Torsional levels of 1-penten-4-yne

Let φ be the C–C–C–C dihedral angle of 1-penten-4-yne (SMILES C#CCC=C). In cm⁻¹, on 2π-periodic functions,

H = −(d/dφ)F(d/dφ) + V, F = 1.98 + 0.54 cos φ + 0.36 cos 2φ + 0.1 cos 3φ,
V = 518 − 2 cos φ − 100 cos 2φ − 407 cos 3φ − 9 cos 4φ.

V was fitted to MP2/def2-TZVP energies along a relaxed scan (rms error 3 cm⁻¹), and F to the inverse reduced moment of inertia; the rounded numbers define H. Let E₀ < E₁ < … be the levels whose states are even in φ. Bound the ground level E₀ and the spacings above it, and find what they prove about the shape of 1-penten-4-yne. All claims are about this model, not about experiment.

Bounds, including derived ones, the tabulated min U and any figure marked "at least", are rounded outwards (lower ones down, upper ones up). Percentages come from the printed numbers.

Between 0° and 180°, V peaks at 62° (981.1) and 180° (818.0). The well at 0° has V = 0.00 and V″ = 4209.0, so its harmonic quantum is √(2·2.9800·4209.0) = 158.38 and its harmonic ground level 79.19. The well at 122° has V = 163.60 and V″ = 3371.4, so its harmonic quantum is √(2·1.6365·3371.4) = 105.05 and its harmonic ground level 216.13.

For any S(φ), Barta's inequality with exp S gives E₀ ≥ min U, where U = V − (FS′)′ − FS′². A cosine series S makes U a polynomial in cos φ, whose minimum is checked by Sturm's theorem.

S = 10 cos φ gives U ≈ 428.0 + 5.0 cos φ − 14.6 cos 2φ − 393.1 cos 3φ + 2.0 cos 4φ + 2.5 cos 5φ, with the minima 29.8 at 0° and 37.4 at 120°.

S = 13.47 cos φ + 3.02 cos 2φ gives a U with the minima 75.722 at 8° and 75.960 at 117°.

S = 14.4418 cos φ + 4.78486 cos 2φ − 0.87913 cos 3φ gives a U with the minima 76.49383 at 0°, 76.49372 at 14° and 76.49434 at 108°.

cosines in S | best min U found | distance to the upper bound 76.500901, relative to the zero-point energy 76.5 | time
1 | 29.8 | 61% | 70 ms
2 | 75.72 | 1.0% | 100 ms
3 | 76.4937 | 0.0094% | 200 ms
4 | 76.500887 | 1.8×10⁻⁵% | 400 ms

Excited levels need another argument. Keep cos mφ for m ≤ M. Within the omitted waves H ≥ 1.59m², and only the first 4 of them couple back, so a finite matrix bounds every level from below. That floor passes E₁ only from m ≈ √(215.2/1.59) = 11.6. The upper ends are Ritz values, and the results after this table use M = 32. Rows that would repeat the one above are left out.

M | E₀ | E₁ | time
4 | [−92, 154] | [−19, 273] | 6 ms
8 | [10, 85] | [65, 228] | 8 ms
12 | [75.0, 76.9] | [173, 217] | 9 ms
16 | [76.491, 76.506] | [215.143, 215.189] | 10 ms
20 | [76.500872, 76.500921] | [215.1738, 215.1751] | 20 ms
24 | [76.500900, 76.500901] | [215.174536, 215.174546] | 20 ms
28 | [76.500900, 76.500901] | [215.174541, 215.174542] | 20 ms

In this table Barta's bound with 4 cosines is passed at M = 24. The lowest harmonic level, 79.19, is too high by at least 2.6.

With E₁ in [215.174541, 215.174542], the spacing E₁ − E₀ is 138.67 to 138.68. The same truncation works in the other sector, where the bounds are subtracted before rounding. Among sin mφ, the lowest level is 138.67 to 138.68 above E₀. E₀ is about 741.5 below the lowest peak, at 180°.

Which levels belong to the well at 122°? A Ritz vector's residual, over the certified distance to the neighbouring levels, bounds the error in any probability (Davis–Kahan), here by 3×10⁻⁶. The weights from 62° to 180°, with its symmetric images, are:

level | energy | weight
E₀ | [76.500900, 76.500901] | ≤ 0.001
E₁ | [215.174541, 215.174542] | ≥ 0.999

So E₁ is the first of these levels to lie mostly in that range, and it is below the well's rim, 981.1. That conformer of 1-penten-4-yne is 138.67 to 138.68 cm⁻¹ above the ground level. Against the well at 0°, the minima alone would say 163.60, and the harmonic levels 136.94.

Gaps and ratios use the printed bounds unless stated. Intermediate decimals and uncertified values are each rounded from full precision, but the harmonic levels and the differences between wells use the printed ones.